Completing the square for He₂H₂⁵⁺ as an evenly spaced chain

Nuclei 1–4, of charges 1, 2, 2, 1, are fixed on the z axis at 0, 1, 2 and 3. An electron in ℝ³, at distances r₁, …, r₄ from them, has H = −½Δ − 1/r₁ − 2/r₂ − 2/r₃ − 1/r₄ in atomic units. We bound its ground energy E from below by an inequality that holds point by point.

Bounds are rounded outwards (lower ones down, upper ones up), and the proved floor on W also leaves a small margin. Gaps, and the percentages of them closed, come from the printed numbers.

For any real vector field F, ‖∇ψ + Fψ‖² ≥ 0 shows that E is at least the infimum of W = V + ½div F − ½|F|², V being H's potential. With unit vectors uᵢ pointing away from the nuclei, div uᵢ = 2/rᵢ. So F = u₁ + 2u₂ + 2u₃ + u₄ cancels V exactly, but reaches |F| = 6 far away and proves only E ≥ −18.

The point group D∞h makes the sites within {1,4} and {2,3} equivalent. The distances are
site | to 1 | to 2 | to 3 | to 4
1 | 0 | 1 | 2 | 3
2 | 1 | 0 | 1 | 2

Keep those cusps but let F = Σ fᵢuᵢ weaken with tᵢ = rᵢ/(rᵢ + 1.2). Then V + ½div F = Σ [(fᵢ − Zᵢ)/rᵢ + ½uᵢ·∇fᵢ], Zᵢ being the charges. Tuning the coefficients, and then searching among round ones nearby, gives
f₁ = 1 − 3t₁ − 4.5t₁² + 0.5t₁t₂ − 2t₁t₃ + t₁t₄,
f₂ = 2 − 2.5t₂ − 1.5t₂² − 0.5t₂t₁ + 7.5t₂t₃ + 3t₂t₄,
and the others by symmetry. Far away every t is 1, so Σ fᵢ = 2×(−7) + 2×8 = 2 and W = −2. At some nearer points, in floating point, with W from the two rounded columns before it:
point | all tᵢ | all fᵢ | V + ½div F | ½F² | W
centroid | 0.56 0.29 0.29 0.56 | −1.99 2.19 2.19 −1.99 | −5.030 | 0.000 | −5.030
midway 1–2 | 0.29 0.29 0.56 0.68 | −0.36 2.91 1.68 −3.09 | −3.564 | 1.718 | −5.282
1.2 beyond 1, seen from the centroid | 0.50 0.65 0.73 0.78 | −1.80 4.63 3.73 −4.39 | −2.051 | 2.345 | −4.396
1.2 beyond 2, seen from the centroid | 0.14 0.50 0.65 0.73 | 0.43 3.86 2.22 −3.95 | −2.831 | 3.286 | −6.117
At a nucleus W stays finite, but can depend on the direction of approach: −5.31 ± 0.57 at 1 and −5.69 ± 0.31 at 2. The lowest value that a search finds is −6.160, at the distances 1.1, 0.41, 1.1, 2.1 from the nuclei. Points prove nothing between them, so interval arithmetic covers space, up to symmetry, with about 3000 boxes, and proves W ≥ −6.17 in all of them and beyond. Hence E ≥ −6.17.

W is concave in the coefficients, so tuning them is a convex problem. The proved floors below come from unrounded coefficients, tuned with a penalty on their size and a margin far away to spare boxes; the last column is the optimum without those, on sample points and uncertified. If ten million boxes give no proof, the penalty is raised, and the table counts only the last try. Gaps are measured from the top of −5.8329 ≤ E ≤ −5.8286, which 20 Sturmian shells give in 0.2 s.
terms in fᵢ | coefficients | E ≥ | gap/(−E) | boxes | time | optimum
tᵢ | 2 | −8.25 | 42% | 800 | 0.2 s | −8.22
up to tᵢ² | 4 | −6.59 | 13% | 4000 | 0.8 s | −6.57
up to tᵢ⁴ | 8 | −6.42 | 10% | 3000 | 0.3 s | −6.40
up to tᵢ², tᵢtⱼ | 10 | −5.96 | 2.3% | 10000 | 0.5 s | −5.95
up to tᵢ³, tᵢtⱼ | 12 | −5.87 | 0.71% | 30000 | 0.7 s | −5.869
up to tᵢ⁴, tᵢtⱼ, tᵢ²tⱼ, tᵢtⱼ² | 26 | −5.849 | 0.35% | 100000 | 1.5 s | −5.836

From the optimum −6.57, two more powers of tᵢ close 23% of the gap, and the products tᵢtⱼ instead close 84%. Leaving out one product and its symmetric partners lowers the optimum −5.95 to −6.12 for t₂t₃ (1 apart), −6.06 for t₁t₃ (2 apart) and −5.99 for t₁t₂ (1 apart), but widens the fourth row's optimal gap by under a fifth for t₁t₄ (3 apart).